LiH³⁺ at a bond length of 0.4: bounding the mean distance from the nucleus of charge 1 from both sides by a moment bootstrap

An electron moves around two fixed nuclei on the z axis: A, of charge 3, at z = −0.2, and B, of charge 1, at z = 0.2. Its distances are a from A and b from B. E is the ground-state energy. In atomic units, without the constant Coulomb energy between A and B,
  H = −∇²/2 + V, with V = −3/a − 1/b.
Take it as known from a trial state that E ≤ −6.66863. The trial state's other means are not bounds, however. The task is to bound the mean distance from the nucleus of charge 1 in the exact state, without a basis set.

The configurations are |a − b| ≤ 0.4 ≤ a + b. Let c = (a² + b² − 0.16)/(2ab), the cosine of the angle between the directions to A and B. The lowest state is unique and has no nodes, so it is a function of a and b. With Δ = ∇²,
  |∇a|² = 1, |∇b|² = 1, ∇a·∇b = c, Δa = 2/a, Δb = 2/b.
The quantity to bound is the mean of O = b. In the trial state, which comes from a large variational calculation, this mean is about 0.552 (computed).

Let ψ be the lowest state, ⟨X⟩ the mean of X with weight |ψ|², and g = ∇ ln ψ. For any function f, ⟨f(H − E)⟩ = 0, which after integrating by parts reads
  ⟨f|g|²/2 + f(V − E) − Δf/4⟩ = 0.
For any vector field Y, integrating by parts gives
  ⟨Y·g + div Y/2⟩ = 0,
where div(h∇v) = ∇h·∇v + hΔv. Here Y and ∇f must stay bounded near the charges, have no jumps, and grow at most like a power, so that no boundary term is left. The bootstrap keeps a few of these identities, forgets that they come from a wave function, and allows any probability distribution of the configuration and of g that satisfies them. The bound is the most extreme mean of any allowed distribution. An identity that this distribution already satisfies can't improve it alone. One that it violates may not either, if other distributions tie with it. To prove a bound, add the identities with multipliers, so that f and Y become sums. Completing the square in g gives
  ⟨f(V − E) − Δf/4 + div Y/2 − |Y|²/(2f)⟩ ≤ 0, provided that f ≥ 0.
As f ≥ 0, this stays true with E raised to −6.66863. Call the function in these brackets U. Then if O + U ≥ C everywhere, ⟨O⟩ ≥ C, and if O − U ≤ C everywhere, ⟨O⟩ ≤ C. “Proved” means that this was verified rigorously for all configurations by Bernstein subdivision. Proved bounds are rounded outwards. Limits are for ε → 0⁺, and a vanishing probability can still add to a mean that is large there. The distributions are rounded, so they meet even the kept identities only to within about 3% of their terms.

Each round scans a list of 28 simple identities for single additions, taking each f with its matching Y. It also looks for groups, by adding all the identities up to some degree and, if they gain, dropping the least useful in turn. It sets aside additions that gain too little, are numerically doubtful, or would bring more than 6 new identities or 14 in all. Of the rest it keeps the one with the largest estimate of ln(old gap/new gap)/(n + 1), even if another has a better bound. Here n is the number of identities added, and the gap is to the trial state's mean of O. Any other additions shown are picked afterwards, and only if their bounds are worse and don't nearly tie. The tests on the distributions also come afterwards, and play no part in the choice.

First the lower bound. Start with (1), (2) and (3):
  (1) f = 1: ⟨|g|²⟩/2 − 3⟨1/a⟩ − ⟨1/b⟩ − E = 0.
  (2) Y = ∇a: ⟨∇a·g⟩ + ⟨1/a⟩ = 0.
  (3) Y = ∇b: ⟨∇b·g⟩ + ⟨1/b⟩ = 0.
With f = 0.02 and Y = 0.06∇a + 0.05∇b, ⟨O⟩ ≥ 0.17 is proved.
The allowed distribution with the smallest ⟨O⟩ is about this one (computed), which no wave function has:
  probability 1 at a = 0.578, b = 0.178 (on the axis, on the side of B), with g = −3∇a − 2.5∇b
  probability 3.9ε at a = ε, b = 0.4 + ε (at A), with g = −3∇a − 2.5∇b

Round 1. Some of the candidate identities, tested on this distribution with E = −6.66863:
  (4) f = b: ⟨b|g|²⟩/2 − ⟨1/b⟩/2 − 1 − 3⟨b/a⟩ − E⟨b⟩ = 0.
    Here the left side is 2.69 − 2.81 − 1.00 − 5.60 + 1.19 ≈ −5.53.
  (5) Y = b∇a: ⟨b∇a·g⟩ + ⟨b/a⟩ + ⟨c⟩/2 = 0.
    Here the left side is −0.98 + 1.87 + 0.50 ≈ 1.39.
  (6) Y = b∇b: ⟨b∇b·g⟩ + 3/2 = 0.
    Here the left side is −0.98 + 1.50 ≈ 0.52.
  (7) f = a: ⟨a|g|²⟩/2 − ⟨1/a⟩/2 − 3 − ⟨a/b⟩ − E⟨a⟩ = 0.
    Here the left side is 8.74 − 2.82 − 3.00 − 3.25 + 3.85 ≈ 3.52.
  (8) Y = a∇a: ⟨a∇a·g⟩ + 3/2 = 0.
    Here the left side is −3.18 + 1.50 ≈ −1.68.
  (9) Y = a∇b: ⟨a∇b·g⟩ + ⟨a/b⟩ + ⟨c⟩/2 = 0.
    Here the left side is −3.18 + 3.25 + 0.50 ≈ 0.57.
  (10) f = b²: ⟨b²|g|²⟩/2 − 3/2 − 3⟨b²/a⟩ − ⟨b⟩ − E⟨b²⟩ = 0.
    Here the left side is 0.48 − 1.50 − 2.04 − 0.18 + 0.21 ≈ −3.03.
  (11) Y = b²∇a: ⟨b²∇a·g⟩ + ⟨b²/a⟩ + ⟨bc⟩ = 0.
    Here the left side is −0.174 + 0.679 + 0.178 ≈ 0.683.
  (12) Y = b²∇b: ⟨b²∇b·g⟩ + 2⟨b⟩ = 0.
    Here the left side is −0.174 + 0.356 ≈ 0.182.
  (13) f = a²: ⟨a²|g|²⟩/2 − 3/2 − ⟨a²/b⟩ − 3⟨a⟩ − E⟨a²⟩ = 0.
    Here the left side is 5.05 − 1.50 − 1.88 − 1.73 + 2.23 ≈ 2.17.
  (14) Y = a²∇a: ⟨a²∇a·g⟩ + 2⟨a⟩ = 0.
    Here the left side is −1.84 + 1.16 ≈ −0.68.
  (15) Y = a²∇b: ⟨a²∇b·g⟩ + ⟨a²/b⟩ + ⟨ac⟩ = 0.
    Here the left side is −1.84 + 1.88 + 0.58 ≈ 0.62.
Adding identities to those kept so far would give (computed):
  (4), (5) and (6): ⟨O⟩ ≥ 0.33
  (7), (8) and (9): ⟨O⟩ ≥ 0.42
  (10), (11) and (12): ⟨O⟩ ≥ 0.26
  (13), (14) and (15): ⟨O⟩ ≥ 0.37
  (4), (5) and (8): ⟨O⟩ ≥ 0.44
Keep (4), (5) and (8). Leaving one of them out would give, for example (computed):
  (4) and (8) alone: ⟨O⟩ ≥ 0.26
  (4) and (5) alone: ⟨O⟩ ≥ 0.33
With f = 0.141 + 0.072b and Y = (0.27 − 0.14a + 0.6b)∇a + 0.23∇b, ⟨O⟩ ≥ 0.442 is proved.
The allowed distribution with the smallest ⟨O⟩ is about this one (computed), which no wave function has:
  probability 0.63 at a = 0.43, b = 0.245 (on the side of B), with g = −2.25∇a − 1.45∇b
  probability 0.37 at a = 0.255, b = 0.655 (on the axis, on the side of A), with g = −3.33∇a − 1.22∇b
  probability 0.55ε at a = ε, b = 0.4 + ε (at A), with g = −3∇a − 1.35∇b
  probability 0.048ε at a = 1/ε, b = 1/ε + 0.4 (far away, on the axis, on the side of A), with g = −6.39∇a

Round 2. Some of the candidate identities, tested on this distribution with E = −6.66863:
  (7) as above.
    Here the left side is 3.28 − 1.73 − 3.00 − 1.25 + 2.76 ≈ 0.06.
  (9) as above.
    Here the left side is −1.37 + 1.25 + 0.31 ≈ 0.19.
  (16) f = ab: ⟨ab|g|²⟩/2 − ⟨a/b⟩/2 − ⟨b/a⟩/2 − ⟨a⟩ − 3⟨b⟩ − ⟨c⟩/2 − E⟨ab⟩ = 0.
    Here the left side tends to +∞.
  (17) Y = ab∇a: ⟨ab∇a·g⟩ + 3⟨b⟩/2 + ⟨ac⟩/2 = 0.
    Here the left side tends to −∞.
  (18) Y = ab∇b: ⟨ab∇b·g⟩ + 3⟨a⟩/2 + ⟨bc⟩/2 = 0.
    Here the left side tends to −∞.
  (10) as above.
    Here the left side tends to +∞.
  (11) as above.
    Here the left side tends to −∞.
  (12) as above.
    Here the left side tends to −∞.
  (6) as above.
    Here the left side is −1.77 + 1.50 ≈ −0.27.
Adding identities to those kept so far would give (computed):
  (7) and (9): ⟨O⟩ ≥ 0.460
  (16), (17) and (18): ⟨O⟩ ≥ 0.452
  (10), (11) and (12): ⟨O⟩ ≥ 0.485
  (6): ⟨O⟩ ≥ 0.458
Keep (10), (11) and (12). Leaving one of them out would give, for example (computed):
  (10) and (11) alone: ⟨O⟩ ≥ 0.470
  (10) and (12) alone: ⟨O⟩ ≥ 0.484
With f = 0.1884 − 0.09b + 0.02b² and Y = (0.384 − 0.14a + 0.2b + 0.05b²)∇a + (0.17 − 0.12b²)∇b, ⟨O⟩ ≥ 0.483 is proved.
The allowed distribution with the smallest ⟨O⟩ is about this one (computed), which no wave function has:
  probability 0.47 at a = 0.433, b = 0.698 (on the side of A), with g = −3.6∇a − 0.82∇b
  probability 0.26 at a = 0.58, b = 0.18 (on the axis, on the side of B), with g = −1.97∇a − 0.961∇b
  probability 0.16 at a = 0.298, b = 0.433 (on the side of A), with g = −2.86∇a − 0.963∇b
  probability 0.11 at a = 0.075, b = 0.325 (between A and B, on the side of A), with g = −2.75∇a − 0.976∇b

Round 3. Some of the candidate identities, tested on this distribution with E = −6.66863:
  (9) as above.
    Here the left side is −1.33 + 1.26 + 0.31 ≈ 0.24.
  (7) as above.
    Here the left side is 2.84 − 1.77 − 3.00 − 1.26 + 2.74 ≈ −0.45.
Adding identities to those kept so far would give (computed):
  (7) and (9): ⟨O⟩ ≥ 0.521
Keep (7) and (9). Leaving one of them out would give, for example (computed):
  (9) alone: ⟨O⟩ ≥ 0.510
  (7) alone: ⟨O⟩ ≥ 0.508
With f = 0.3284 − 0.12a − 0.09b + 0.04b² and Y = (0.754 − 0.55a + 0.21b + 0.02b²)∇a + (0.208 + 0.1a − 0.05b²)∇b, ⟨O⟩ ≥ 0.52 is proved.
The allowed distribution with the smallest ⟨O⟩ is about this one (computed), which no wave function has:
  probability 0.41 at a = 0.19, b = 0.4 (on the side of A), with g = −2.67∇a − 0.79∇b
  probability 0.3 at a = 0.45, b = 0.75 (on the side of A), with g = −2.94∇a − 0.98∇b
  probability 0.16 at a = 0.488, b = 0.163 (on the side of B), with g = −2.03∇a − 0.997∇b
  probability 0.13 at a = 1.05, b = 0.79 (on the side of B), with g = −2.27∇a − 1.8∇b

Round 4. Some of the candidate identities, tested on this distribution with E = −6.66863:
  (14) as above.
    Here the left side is −0.946 + 0.855 ≈ −0.091.
  (6) as above.
    Here the left side is −1.51 + 1.50 ≈ −0.01.
  (16) as above.
    Here the left side is 1.80 − 0.51 − 0.76 − 0.43 − 1.55 − 0.30 + 1.69 ≈ −0.06.
  (17) as above.
    Here the left side is −0.938 + 0.777 + 0.160 ≈ −0.001.
  (18) as above.
    Here the left side is −0.865 + 0.641 + 0.177 ≈ −0.047.
Adding identities to those kept so far would give (computed):
  (14): ⟨O⟩ ≥ 0.523
  (6): ⟨O⟩ ≥ 0.522
  (16), (17) and (18): ⟨O⟩ ≥ 0.532
Keep (16), (17) and (18). Leaving one of them out would give, for example (computed):
  (16) and (17) alone: ⟨O⟩ ≥ 0.523
  (16) and (18) alone: ⟨O⟩ ≥ 0.525
With f = 0.42 − 0.06a − 0.197b + 0.05ab − 0.003b² and Y = (1.085 − 0.59a − 0.17b + 0.5ab − 0.03b²)∇a + (0.154 + 0.4a − 0.45ab − 0.05b²)∇b, ⟨O⟩ ≥ 0.53 is proved.

Now the upper bound. Start with (1), (2) and (3).
No bound is found with these alone, so the search first adds (10), (11) and (12).
With f = 0.029 + 0.2623b² and Y = (0.1 + 0.74b²)∇a + (0.03 + 0.19b²)∇b, ⟨O⟩ ≤ 0.578 is proved.
The allowed distribution with the largest ⟨O⟩ is about this one (computed), which no wave function has:
  probability 0.56 at a = 0.217, b = 0.415 (on the side of A), with g = −3.07∇a − 0.85∇b
  probability 0.28 at a = 0.445, b = 0.631 (on the side of A), with g = −2.96∇a − 0.79∇b
  probability 0.16 at a = 0.63, b = 1.03 (on the axis, on the side of A), with g = −2.88∇a − 0.75∇b
  probability 0.54ε at a = 0.4 + ε, b = ε (at B), with g = −3.45∇a − 1.03∇b

Round 1. Some of the candidate identities, tested on this distribution with E = −6.66863:
  (7) as above.
    Here the left side is 2.20 − 1.73 − 3.00 − 0.80 + 2.31 ≈ −1.02.
  (13) as above.
    Here the left side is 0.94 − 1.50 − 0.30 − 1.04 + 0.97 ≈ −0.93.
  (14) as above.
    Here the left side is −0.517 + 0.694 ≈ 0.177.
  (15) as above.
    Here the left side is −0.451 + 0.299 + 0.238 ≈ 0.086.
  (6) as above.
    Here the left side is −1.58 + 1.50 ≈ −0.08.
  (8) as above.
    Here the left side is −1.22 + 1.50 ≈ 0.28.
  (9) as above.
    Here the left side is −0.977 + 0.804 + 0.281 ≈ 0.108.
Adding identities to those kept so far would give (computed):
  (13), (14) and (15): ⟨O⟩ ≤ 0.5666
  (7), (8) and (9): ⟨O⟩ ≤ 0.5646
  (8): ⟨O⟩ ≤ 0.5719
  (6) and (7): ⟨O⟩ ≤ 0.5644
Keep (6) and (7). Leaving one of them out would give, for example (computed):
  (7) alone: ⟨O⟩ ≤ 0.5711
  (6) alone: ⟨O⟩ ≤ 0.5746
With f = 0.0404 − 0.01a + 0.237b² and Y = (0.137 + 0.59b²)∇a + (0.037 − 0.09b + 0.27b²)∇b, ⟨O⟩ ≤ 0.5648 is proved.
The allowed distribution with the largest ⟨O⟩ is about this one (computed), which no wave function has:
  probability 0.587 at a = 0.221, b = 0.409 (on the side of A), with g = −3.03∇a − 0.58∇b
  probability 0.23 at a = 0.455, b = 0.855 (on the axis, on the side of A), with g = −2.72∇a − 0.75∇b
  probability 0.14 at a = 1.3, b = 0.9 (on the axis, on the side of B), with g = −2.8∇a − 0.8∇b
  probability 0.043 at a = 0.485, b = 0.085 (on the axis, on the side of B), with g = −3.79∇a − 0.84∇b

Round 2. Some of the candidate identities, tested on this distribution with E = −6.66863:
  (4) as above.
    Here the left side is 3.31 − 1.18 − 1.00 − 4.87 + 3.78 ≈ 0.04.
  (5) as above.
    Here the left side is −1.92 + 1.62 + 0.30 ≈ 0.00.
  (8) as above.
    Here the left side is −1.53 + 1.50 ≈ −0.03.
  (13) as above.
    Here the left side is 2.08 − 1.50 − 0.51 − 1.31 + 2.15 ≈ 0.91.
  (19) Y = b³∇a: ⟨b³∇a·g⟩ + ⟨b³/a⟩ + 3⟨b²c⟩/2 = 0.
    Here the left side is −0.995 + 0.576 + 0.468 ≈ 0.049.
  (20) Y = b³∇b: ⟨b³∇b·g⟩ + 5⟨b²⟩/2 = 0.
    Here the left side is −0.927 + 0.950 ≈ 0.023.
  (21) f = a³: ⟨a³|g|²⟩/2 − 3⟨a⟩ − ⟨a³/b⟩ − 3⟨a²⟩ − E⟨a³⟩ = 0.
    Here the left side is 2.21 − 1.31 − 0.44 − 0.97 + 2.27 ≈ 1.76.
  (18) as above.
    Here the left side is −0.989 + 0.656 + 0.200 ≈ −0.133.
Adding identities to those kept so far would give (computed):
  (4) and (5): ⟨O⟩ ≤ 0.5638
  (5), (8), (13), (19), (20) and (21): ⟨O⟩ ≤ 0.5563
  (5): no gain (meaning under about 1% of what is left to gain)
  (8): ⟨O⟩ ≤ 0.5642
  (18): ⟨O⟩ ≤ 0.5632
Keep (5), (8), (13), (19), (20) and (21). Leaving one of them out would give, for example (computed):
  (5), (8), (13), (19) and (21) alone: ⟨O⟩ ≤ 0.5618
  (5), (8), (13), (20) and (21) alone: ⟨O⟩ ≤ 0.5618
With f = 0.08222 − 0.037a − 0.003a² + 0.2509b² + 0.006a³ and Y = (0.2214 − 0.09a + 0.14b + 0.375b² + 0.1819b³)∇a + (0.0706 − 0.18b + 0.5b² − 0.16b³)∇b, ⟨O⟩ ≤ 0.5565 is proved.

Together, 0.53 ≤ ⟨O⟩ ≤ 0.5565.